The mean square radius and contact density of an electron screened by a frozen 1s cloud, for l = 0

One particle moves in the 3D continuum with H = −½∇² + V, where V = −9/r + (−1/r − 10) exp(−20r). Its lowest state with angular momentum l = 0 is ψ, with energy E₀. Enclose the mean square radius ⟨r²⟩ and the contact density 2π|ψ(0)|², using trial functions that are exp(−κr) times a polynomial of n terms. Bounds are rounded outwards. Widths are taken from the printed bounds; other table entries, intermediate steps and diagnostics use unrounded values.

The bound τ is rounded up, except where it multiplies another number. The table's energies E and the margin after “within” are rounded up too.

The cloud's potential is positive, so V ≥ −10/r, and the second l = 0 level is at least that Coulomb problem's, β = −25/2.

Take the radial trial function φ = g = exp(−10r). Averages over the density g²r² are [rᵏ exp(−μr)] = 4000(k + 2)!/(20 + μ)^(k + 3). Hφ = hg, with h = 1/r − 50 + (−1/r − 10) exp(−20r). So E = [h] = 10 − 50 − 5/2 − 5/4 = −175/4 = −43.75, and [h²] = 51775/27 ≈ 1917.59, which before rounding leaves the variance σ² ≈ 3.5301. By Temple and Eckart, φ's angle to ψ has tan θ ≤ τ = σ/(β − E) = 1.8789/31.250 ≈ 0.0602.

A small angle alone does not bound an unbounded A. But expanding ⟨ψ|A|φ⟩ about either state shows that their means differ by at most τ(Δ + Δ_ψ), where Δ and Δ_ψ are the standard deviations of A in φ and ψ. For A = r², φ has ⟨A⟩ = 3/100 = 0.03 and ⟨A²⟩ = 9/4000, so Δ = 0.03674. The gap limits ψ's spread: Aψ's excited part has the energy ½⟨A′²⟩, so Δ_ψ² ≤ ⟨A′²⟩/(2(β − E)) = 0.06400⟨r²⟩. The unknown X = ⟨r²⟩ then obeys X ≤ 0.03221 + 0.01521√X, so X ≤ 0.03506. From below, A ≥ 0 is enough (Weinhold): ⟨A⟩ ≥ ⟨ψ|A|φ⟩²/0.03000 ≥ (0.03000 − 0.06012×0.03674)²/(0.03000(1 + τ²)) ≈ 0.02565.

Schwinger's identity gives 2π|ψ(0)|² = ⟨V′⟩, so take A = V′ = 9/r² + (1/r² + 20/r + 200) exp(−20r), which lies between 0 and 10/r² ≤ 80T by Hardy's inequality. For l = 0, the kinetic energy T obeys T/2 − 10/r ≥ −100, so T ≤ 2(H + 100). The error δ = φ − ψ cos θ has ‖δ‖² ≤ τ²/(1 + τ²) = 0.003602 and, by Temple, ⟨δ|H − E₀|δ⟩ = E − E₀ ≤ σ²/(β − E) = 0.113. So ⟨δ|T|δ⟩ ≤ 2(0.113 + 0.00360×56.25) < 0.632. In φ, ⟨A⟩ = 1975, and since √⟨A⟩ is a norm, cos θ √⟨A⟩ in ψ is within 7.11 of 44.44. That gives [1390, 2670] for 2π|ψ(0)|².

Each row takes the round κ with the least τ, in a range set by a numerical estimate of ⟨r⟩, with round coefficients up to n = 2 and Ritz vectors beyond, all evaluated in exact rationals. The times leave out the search:
n | κ | ms | E | σ | τ | ⟨r²⟩ in φ | in ψ | ⟨V′⟩ in φ | in ψ
1 | 10 | 0.5 | −43.7500 | 1.88 | 0.0602 | 0.03000 | [0.0256, 0.0351] | 1975 | [1390, 2670]
2 | 10 | 3 | −43.7809 | 1.42 | 0.0453 | 0.03074 | [0.0273, 0.0346] | 1926 | [1480, 2430]
3 | 11 | 2 | −43.8077 | 0.0771 | 0.00247 | 0.03264 | [0.03244, 0.03286] | 1864 | [1838, 1890]
4 | no smaller τ found | – | – | – | – | – | – | – | –
6 | 13 | 7 | −43.8078 | 0.0251 | 0.000802 | 0.03265 | [0.03258, 0.03273] | 1864 | [1855, 1873]
8 | 14 | 10 | −43.8078 | 0.00406 | 0.000130 | 0.032654 | [0.032643, 0.032666] | 1864.0 | [1862.6, 1865.3]
12 | 15 | 21 | −43.8078 | 8.73×10⁻⁵ | 2.79×10⁻⁶ | 0.03265414 | [0.03265391, 0.03265439] | 1863.961 | [1863.932, 1863.990]

The last intervals are 0.0015% and 0.0031% of their middles wide. Finite differences (uncertified) give ⟨r²⟩ = 0.03265 and 2π|ψ(0)|² = 1864, and the rest of the spectrum from −10.4, so β keeps 94% of the gap. The worked φ's true tan θ is 0.035, against 0.061. For ⟨r²⟩, the true Δ_ψ is 0.0405, against the last row's bound of 0.0457. The worked φ's own value at the origin would give 2000, and its ⟨V′⟩ is 1975.